Moment hierarchy for the transverse-field Ising ferromagnet on the simplex-decorated kagome lattice, J = (−1, −1, −1, −1), h = 2.5

Spins 1/2 with Pauli matrices X, Y, Z sit on the infinite kagome lattice with every site replaced by a fully connected group of sites, one for each of its bonds. Its 2D cell has twelve sites (A1 to A12), and A6(−1,1) is A6 shifted by (−1,1) cells. Each cell's 24 bonds form four symmetry classes:
class 1, J₁ = −1: A1–A3, A2–A5, A4–A8, A6–A12, A7–A10, A9–A11 (making dimers)
class 2, J₂ = −1: A1–A5, A2–A3, A4–A6, A7–A9, A8–A12, A10–A11 (making dimers)
class 3, J₃ = −1: A1–A2, A3–A5, A4–A12, A6–A8, A7–A11, A9–A10 (making dimers)
class 4, J₄ = −1: A1–A7, A2–A6(−1,1), A3–A4, A5–A9(0,1), A8–A10, A11–A12(−1,0) (making dimers)
H = Σ J ZᵢZⱼ − h Σ Xᵢ counts each bond once, with h = 2.5. Bound the ground-state energy per site, e.

Bounds and proved ranges are rounded outwards (lower ends down, upper ends up). Gaps and percentages come from the printed numbers.

Let z₁, z₂, z₃, z₄ be the means of ⟨ZZ⟩ over each class and x that of ⟨X⟩ over the sites. Then e = −0.5 z₁ − 0.5 z₂ − 0.5 z₃ − 0.5 z₄ − 2.5 x. Squares give a first bound. Products are symmetrized, so that anticommuting strings cancel, and a string outside H is bounded by ±1.
Call A1 site 0 and A3, A5, A2, A7 sites 1 to 4, with T₁ = Z₀Z₁, T₂ = Z₀Z₂, T₃ = Z₀Z₃, T₄ = Z₀Z₄ and T₅ = X₀. For V = −1.33 + 0.27 T₁ + 0.27 T₂ + 0.27 T₃ + 0.19 T₄ + T₅,
  0 ≤ V² = 1.7689 − 0.7182 T₁ − 0.7182 T₂ − 0.7182 T₃ − 0.5054 T₄ − 2.66 T₅ + 0.0729 T₁² + 0.1458 T₁T₂ + 0.1458 T₁T₃ + 0.1026 T₁T₄ + 0.54 T₁T₅ + 0.0729 T₂² + 0.1458 T₂T₃ + 0.1026 T₂T₄ + 0.54 T₂T₅ + 0.0729 T₃² + 0.1026 T₃T₄ + 0.54 T₃T₅ + 0.0361 T₄² + 0.38 T₄T₅ + T₅².
On average T₁ = z₁, T₂ = z₂, T₃ = z₃, T₄ = z₄, T₅ = x, T₁² = 1, T₁T₂ = z₃, T₁T₃ = z₂, T₁T₄ ≤ 1, T₁T₅ = 0, T₂² = 1, T₂T₃ = z₁, T₂T₄ ≤ 1, T₂T₅ = 0, T₃² = 1, T₃T₄ ≤ 1, T₃T₅ = 0, T₄² = 1, T₄T₅ = 0 and T₅² = 1, so −0.5724 z₁ − 0.5724 z₂ − 0.5724 z₃ − 0.5054 z₄ − 2.66 x ≥ −3.3315.
Multiplying by 0.8735 gives e ≥ −2.91007 + R, with the remainder R = −0.000009 z₁ − 0.000009 z₂ − 0.000009 z₃ − 0.05854 z₄ − 0.17649 x (rounded away from zero). Since z₁ ≤ 1, z₂ ≤ 1, z₃ ≤ 1, z₄ ≤ 1 and x ≤ 1, R ≥ −0.23506. So e ≥ −3.1452.

Any state bounds e from above. These repeat a unit along the given cell vectors, perhaps with commuting or disjoint gates on top, so that interval arithmetic can evaluate them on the infinite lattice.
optimized unit | repeated by | e ≤
twelve unentangled spins | (1,0) (0,1) | −2.7812
twelve spins with 24 commuting gates exp(−iθSᶻSᶻ), one a bond, in local axes | (1,0) (0,1) | −2.8111
one 12-site cluster | (1,0) (0,1) | −2.8140
one 12-site cluster joined by three 4-site gates | (1,0) (0,1) | −2.8202

The matrix ⟨P†Q⟩ over any list of operators is positive semidefinite in every state. A ground state averaged over symmetries keeps its energy, so entries can be equated under translations and 12 point operations, and many vanish or coincide by spin symmetries and time reversal. Optimizing over the remaining entries, or moments, is a semidefinite program, whose dual certificate is verified in interval arithmetic. The list is centred on A1, with 1 included, and reach is the sum of an operator's sites' distances from the centre, in bonds. For example, with A1, A3, A5, A2 as sites 0 to 3, the matrix's real part includes
P \ Q | Z₀ | Z₁ | Z₂ | Z₃ | iY₀
Z₀ | 1 | z₁ | z₂ | z₃ | x
Z₁ | z₁ | 1 | z₃ | z₂ | 0
Z₂ | z₂ | z₃ | 1 | z₁ | 0
Z₃ | z₃ | z₂ | z₁ | 1 | 0
iY₀ | x | 0 | 0 | 0 | 1

rung | operators added (how many) | moments | e ≥ | relative gap to −2.8202 | uncertified z₁, z₂, z₃, z₄, x | seconds
1 | X, Y, Z to reach 1 (15); H's own bond strings to reach 1 (4) | 31 | −2.9436 | 4.4% | 0.57, 0.57, 0.57, 0.57, 0.72 | <0.1
2 | X, Y, Z to reach 2 (33); H's own bond strings to reach 4 (16) | 160 | −2.8855 | 2.3% | 0.57, 0.57, 0.57, 0.54, 0.70 | <0.1
3 | other Pauli strings on bonds to reach 2 (56) | 472 | −2.8544 | 1.2% | 0.54, 0.54, 0.54, 0.51, 0.72 | 0.1
4 | products of spins two steps apart to reach 2 (81) | 1088 | −2.8455 | 0.90% | 0.53, 0.53, 0.53, 0.50, 0.72 | 0.6
5 | three-spin products to reach 2 (162) | 1368 | −2.8430 | 0.81% | 0.52, 0.52, 0.52, 0.49, 0.73 | 2
6 | X, Y, Z to reach 3 (66); H's own bond strings to reach 5 (28); other Pauli strings on bonds to reach 3 (104) | 4361 | −2.8338 | 0.48% | 0.53, 0.53, 0.53, 0.49, 0.72 | 22
Three-spin products live on connected triples.

Starting from rung 5's −2.8430, each group of operators is either dropped or extended by one shell, and the extensions' gains were used to choose rung 6:
operators | e ≥ if dropped | next reach (how many) | moments | e ≥ if extended
X, Y, Z | −2.8433 | 3 (66) | 2713 | −2.8350
H's own bond strings | −2.8439 | 5 (28) | 1954 | −2.8423
other Pauli strings on bonds | −2.8437 | 3 (104) | 2658 | −2.8398
products of spins two steps apart | −2.8463 | 3 (135) | 2332 | −2.8411
three-spin products | −2.8455 | not run | – | –
Dropping products of spins two steps apart costs most, 0.0033 or 14% of that rung's gap. Of the extensions that were run, that of X, Y, Z gains most, 0.008 or 35% of that rung's gap. Adding other Pauli strings on bonds gained 0.0311 at first, but only 0.0007 of that is lost by dropping them now.

Rung 6 raises the −3.1452 worked out above to −2.8338, with a separate certificate that isn't printed. So −2.8338 ≤ e ≤ −2.8202, which is 0.0390 to 0.0526 below the unentangled state's −2.7812. Quantum Monte Carlo on 768 sites at temperature 1/10 gives an uncertified −2.8217 ± 0.0006. Minimizing and maximizing a mean under rung 5 and e ≤ −2.8202 bounds it too.
symmetry-averaged mean | rung 6, uncertified | best trial state | proved range
z₁ | 0.527 | 0.542 | 0.352 to 0.671
z₂ | 0.527 | 0.542 | 0.352 to 0.671
z₃ | 0.527 | 0.542 | not run
z₄ | 0.489 | 0.506 | not run
x | 0.720 | 0.702 | 0.600 to 0.844
ZZ on A1–A4 (2 steps) | 0.442 | not run | 0.205 to 0.638
ZZ on A1–A11 (2 steps) | 0.441 | not run | 0.210 to 0.639
ZZ on A1–A8 (3 steps) | 0.430 | not run | 0.162 to 0.644
ZZ on A1–A12 (3 steps) | 0.428 | not run | not run
ZZ on A1–A6(−1,0) (4 steps) | 0.438 | not run | not run

At other values of h, rung 5 and a state with commuting gates, its repeating unit and angles chosen afresh for each row, give these bounds, beside some of the rung's uncertified means:
h | e ≥ | e ≤ | relative gap | x | ZZ on A1–A4
1 | −2.1260 | −2.1256 | 0.019% | 0.25 | 0.94
1.5 | −2.2874 | −2.2841 | 0.14% | 0.39 | 0.84
2 | −2.5234 | −2.5113 | 0.48% | 0.55 | 0.68
3 | −3.2426 | −3.1852 | 1.8% | 0.86 | 0.21
3.5 | −3.6901 | −3.6538 | 0.99% | 0.92 | 0.10
4.5 | −4.6359 | −4.6134 | 0.49% | 0.96 | 0.04